The Lipkin–Meshkov–Glick model with 14 fermions: bounds from sums of squares

14 fermions occupy two 14-fold levels a distance 20 apart, in the multiplet of largest quasi-spin. They have the pair-scattering term −(S₊² + S₋²)/2, an exchange term 0.5 (S_x² + S_y²) and a one-body mixing −0.8 S_x. On the 15 states of S = 7, with [S_x, S_y] = iS_z,
H = −0.5 S_x² + 1.5 S_y² − 0.8 S_x + 20 S_z.
Bound the lowest eigenvalue E.

Bounds are rounded outwards (lower ones down, upper ones up). Gaps and percentages come from the printed numbers, unless stated otherwise.

A coherent state along the unit vector n has ⟨S_x²⟩ = 45.5 n_x² + 3.5, so ⟨H⟩ = −22.75 n_x² + 68.25 n_y² − 5.6 n_x + 140 n_z + 3.5. At n = (0.06, 0, −√0.9964), E ≤ −136.66. At the unrounded minimum the curvatures of ⟨H⟩/S are 13.56 and 39.54, so harmonic fluctuations would lower its −136.666 by (√39.54 − √13.56)²/4, to −138.363 (uncertified). With m the projection on the unrounded best n, the states m = 6 and 5 lie 26.5 and 52.1 above m = 7, and |⟨7|H|5⟩| ≈ 9.53. Mixing m ≥ 5 gives E ≤ −138.354, m ≥ 3 gives E ≤ −138.481 and m ≥ −1 gives E ≤ −138.488.

Berezin–Lieb. H is an integral over coherent-state projectors, which resolve the identity, of a function found by S_x → 8 n_x and S_x² → 8·8.5 n_x² − 4. So E is at least that function's minimum on the sphere. The function is −34 n_x² + 102 n_y² − 6.4 n_x + 160 n_z − 4. Adding 80.24 (n² − 1) and completing squares, E ≥ −4 − 80.24 − 3.2²/46.24 − 80²/80.24 ≥ −164.23.

Real squares. Adding 1.34 times the Casimir S_x² + S_y² + S_z² = 56 gives H + 75.04 = 0.84 S_x² + 2.84 S_y² + 1.34 S_z² − 0.8 S_x + 20 S_z. Completing each square, E ≥ −75.04 − 0.4²/0.84 − 10²/1.34 ≥ −149.86. Equality would need the sharp values S_x ≈ 0.476, S_y = 0 and S_z ≈ −7.46, against ΔS_x ΔS_y ≥ |⟨S_z⟩|/2 ≈ 3.73.

Complex squares are positive too, and bring in the commutators:
A = 0.84 S_x − 1.54 iS_y − 0.33, A†A = 0.7056 S_x² + 2.3716 S_y² − 0.5544 S_x + 1.2936 S_z + 0.1089,
B = 1.34 S_z − 0.14 iS_y + 9.23, B†B = 0.0196 S_y² + 1.7956 S_z² − 0.1876 S_x + 24.7364 S_z + 85.1929.
With 1.34 times the Casimir,
H + 75.04 = 0.84 S_x² + 2.84 S_y² + 1.34 S_z² − 0.8 S_x + 20 S_z = A†A/0.84 + B†B/1.34 + r S_y² − 0.33²/0.84 − 9.23²/1.34,
where r = 2.84 − 1.54²/0.84 − 0.14²/1.34 ≈ 0.0020 > 0. So E ≥ −75.04 − 0.33²/0.84 − 9.23²/1.34 ≥ −138.75.

Diagonalization gives E ≤ −138.48845, which is about 1.82 below the best coherent state's −136.666. Gaps are shares of that 1.82. The ground state's unrounded moments give ⟨A†A/0.84⟩ ≈ 0.039, ⟨B†B/1.34⟩ ≈ 0.21 and ⟨r S_y²⟩ ≈ 0.0042. The harmonic estimate is too high by 6.9%. The best sums of squares of polynomials of degree d in the spin give these bounds, beside the (uncertified) moments of their dual solutions. Each row has its own certificate, which isn't printed, so d = 1 can beat the rounded squares above.
d | operators | E ≥ | gap | ⟨S_x²⟩ | ⟨S_y²⟩ | ⟨S_z²⟩ | ⟨S_x⟩ | ⟨S_z⟩ | time
1 | 4 | −138.74240 | 14% | 6.49 | 1.88 | 47.63 | 0.39 | −6.90 | 20 ms
2 | 9 | −138.48846 | 0.00055% | 6.00 | 2.05 | 47.95 | 0.40 | −6.91 | 40 ms
exact | – | −138.48846 | – | 6.00 | 2.05 | 47.95 | 0.40 | −6.91 | –

For other spins, with the linear terms multiplied by S/7, the energy, that scale and each method's gap are below. The row S = 7 uses the figures above, and the others unrounded ones.
S | E ≤ | scale | Berezin–Lieb | real squares | d = 1 | d = 2
7/2 | −34.14 | 0.853 | 1546% | 656% | 29% | ≤0.01%
7 | −138.48 | 1.82 | 1414% | 625% | 14% | 0.00055%
14 | −557.44 | 3.77 | 1349% | 609% | 6.8% | ≤0.01%
28 | −2236.39 | 7.66 | 1318% | 602% | 3.4% | ≤0.01%